Elementary eigenfunctions of NHe⁸⁺ at E = −1/2

An electron in ℝ³ has H = −½Δ − 7/r_A − 2/r_B in atomic units, with A and B fixed R apart. In ξ = (r_A+r_B)/R and η = (r_B−r_A)/R, some eigenfunctions are an exponential times a polynomial. At which distances does that happen for axial angular momentum 3 and energy −1/2? Which levels are these, and what bounds follow at other R?

Bounds are rounded outwards (lower ones down, upper ones up). Slacks come from the printed bounds.

Put p = (1/2)R and ψ = (x+iy)³f(ξ)g(η), with AB along z. Then 2r_Ar_B(H + 1/2) acts on fg as X + Y, where
X = −(ξ²−1)∂² − 8ξ∂ + p²(ξ²−1) − 18pξ and Y = −(1−η²)∂² + 8η∂ + p²(1−η²) − 10pη,
the last coefficients being R times the charges' sum 9 and difference 5. A solution needs Xf = αf and Yg = −αg. With s = ξ − 1, X acts as follows on the powers of s that multiply e^(−ps):
1 → −10p − 10ps,
s → −8 + (−6p − 8)s − 8ps²,
s² → −20s + (−2p − 18)s² − 6ps³,
s³ → −36s² + (2p − 30)s³ − 4ps⁴,
s⁴ → −56s³ + (6p − 44)s⁴ − 2ps⁵,
s⁵ → −80s⁴ + (10p − 60)s⁵.
So it keeps polynomials of degree 5. In w = −η − 1, −Y has the same form, and keeps those of degree 1:
1 → −2p − 2pw,
w → −8 + (2p − 8)w.

The leading minors of α minus the first tridiagonal matrix begin
α + 10p,
α² + 16pα + 8α + 60p²,
α³ + 18pα² + 26α² + 92p²α + 144pα + 144α + 120p³ − 520p²,
α⁴ + 16pα³ + 56α³ + 56p²α² + 416pα² + 924α² − 64p³α − 1504p²α + 2304pα + 4320α − 240p⁴ − 8320p³ − 15600p².
The leading minors of α minus the second tridiagonal matrix are
α + 2p,
α² + 8α − 4p².
Eliminating α, the two determinants share a root, for p ≠ 0, exactly when 576p⁶ − 34276p⁴ + 469980p² + 289575 = 0. That has 2 positive roots. The zeros of f on ξ > 1 and of g on |η| < 1 then say which level it is, by Sturm's theorem, and it is named after its united-atom limit.

p ≈ 4.782, R₀ in [9.5649, 9.565], α ≈ 6.37: f ≈ (ξ+0.73)(ξ−1.24)(ξ−1.58)(ξ−2.06)(ξ−2.79)e^(−pξ) has 4 nodes and g ≈ (η+1.50)e^(pη) has no node, so this is 8fφ.
p ≈ 6.101, R₀ in [12.202, 12.203], α ≈ −16.84: f ≈ (ξ+0.84)(ξ+0.58)(ξ−1.24)(ξ−1.59)(ξ−2.13)e^(−pξ) has 3 nodes and g ≈ (η−0.72)e^(pη) has one node, so this is 8gφ.

By the virial theorem the product RE falls along a level as R grows. So (−1/2)R₀/R is a lower bound at every R < R₀, and an upper bound at every R > R₀. Here it is beside enclosures from long Laguerre and Legendre series with proved tails, the slack being its distance from their nearer end:
level | R | bound | enclosure | slack/(−E)
8fφ | 9 | E ≥ −0.5314 | [−0.5041, −0.5040] | 5.4%
8fφ | 10 | E ≤ −0.4782 | [−0.4971, −0.4970] | 3.8%
8gφ | 12 | E ≥ −0.5085 | [−0.5014, −0.5013] | 1.4%
8gφ | 13 | E ≤ −0.4693 | [−0.4951, −0.4950] | 5.2%